The spin of five strongly repelling electrons on a seven-site cluster with 14 bonds

The seven sites have one orbital each, and the 14 bonds are 1–2–…–7, 1–7, 2–5, 2–6, 2–7, 3–6, 3–7, 4–6 and 5–7. The Hamiltonian is H = −t Σ hᵢⱼ + U Σ nᵢ↑nᵢ↓, where hᵢⱼ = Σσ (c†ᵢσ cⱼσ + h.c.) hops along a bond. Here t = 1, so energies are in units of t.

This finite Hubbard model holds five electrons, and E(S) is its lowest energy with total spin S. Which spin does the ground state have at large U, and from which U on can that be proved?

Each U that suffices for the proof is rounded up, as are bounds marked ≤. Ratios come from the printed numbers.

The one-electron levels are −4.24399, −1.04986, 0, 0.56882, 1, 1.30356 and 2.42147. The fully polarized state fills the lowest five, for an energy of −3.7250 at any U. Let T be the hopping, P project on states with no doubly occupied site, and Q = 1 − P. At U = ∞ only PTP is left.

S | multiplets in P | in Q | lowest of T | lowest of PTP
1/2 | 105 | 385 | −10.5877 | −5.2829
3/2 | 84 | 140 | −8.9690 | −5.0920
5/2 | 21 | 0 | −3.7250 | −3.7250

The doublet wins at U = ∞, and since that state feels no repulsion, its energy E* ≈ −5.2829 is an upper bound at every U. For another spin, let γ be the height of PTP above E*, and κ the depth of T below E*, so that Q(H − E*)Q ≥ U − κ. With B = QTP, the Schur complement shows that this spin lies above E* once U > κ + ‖B(PTP − E*)⁻¹B†‖, and more crudely once U > κ + ‖B‖²/γ. For S = 3/2 the crude value is about 3.6861 + 20.06/0.1909. Keeping all of QHQ gives the exact U at which the spin passes E*. Each value is rounded up and verified (0.03 s in all), and covers every larger U. S = 5/2 has no states in Q, and stays above E*.

S | κ | γ | ‖B‖² | U that suffices: crude | with the resolvent | with all of QHQ
3/2 | 3.6861 | 0.1909 | 20.06 | 109 | 105 | 98.3

So the ground state is a doublet for every U ≥ 98.3. The crude test asks for 1.11 times that, and the resolvent for 1.07 times. The doublet's own energy is lower at finite U, and an upper bound found at one U holds for all smaller U. Using it in place of E* extends the proof a step at a time.

from U | E(1/2) ≤ | first other spin to reach it | proved down to U
98.3 | −5.5128 | 3/2 | 43.1
43.1 | −5.7938 | 3/2 | 24.6
24.6 | −6.1433 | 3/2 | 15.3
15.3 | −6.5827 | 3/2 | 9.59
9.59 | −7.1513 | 3/2 | 5.67
5.67 | −7.9017 | 3/2 | 2.67
2.67 | −8.9460 | 3/2 | 0.05
0.05 | −10.5480 | none | 0

Together these prove S = 1/2 for all U ≥ 0. Uncertified values of E(S) − E*, for the spins that depend on U, are:

U | S = 1/2 | S = 3/2
2 | −3.994 | −2.844
5 | −2.804 | −2.004
10 | −1.813 | −1.256
20 | −1.034 | −0.648
50 | −0.443 | −0.174
100 | −0.226 | 0.003
200 | −0.114 | 0.096

Other electron numbers N < 7 go the same way.

N | E* | other S | κ | γ | ‖B‖² | U with the resolvent | with all of QHQ
2 | −6.9087 (S = 0) | 1 | −1.6149 | 1.6149 | 0.00 | 0 | 0
3 | −7.2100 (S = 1/2) | 3/2 | −1.9162 | 1.9162 | 0.00 | 0 | 0
4 | −6.4623 (S = 0) | 1 | 3.0755 | 0.2784 | 20.52 | 69 | 62.4
4 | the same | 2 | −1.7373 | 1.7373 | 0.00 | 0 | 0
6 | −2.9710 (S = 1) | 0 | 7.6167 | 0.0902 | 28.46 | 260 | 251
6 | the same | 2 | 4.9980 | 0.0246 | 17.72 | 674 | 668
6 | the same | 3 | −0.5495 | 0.5495 | 0.00 | 0 | 0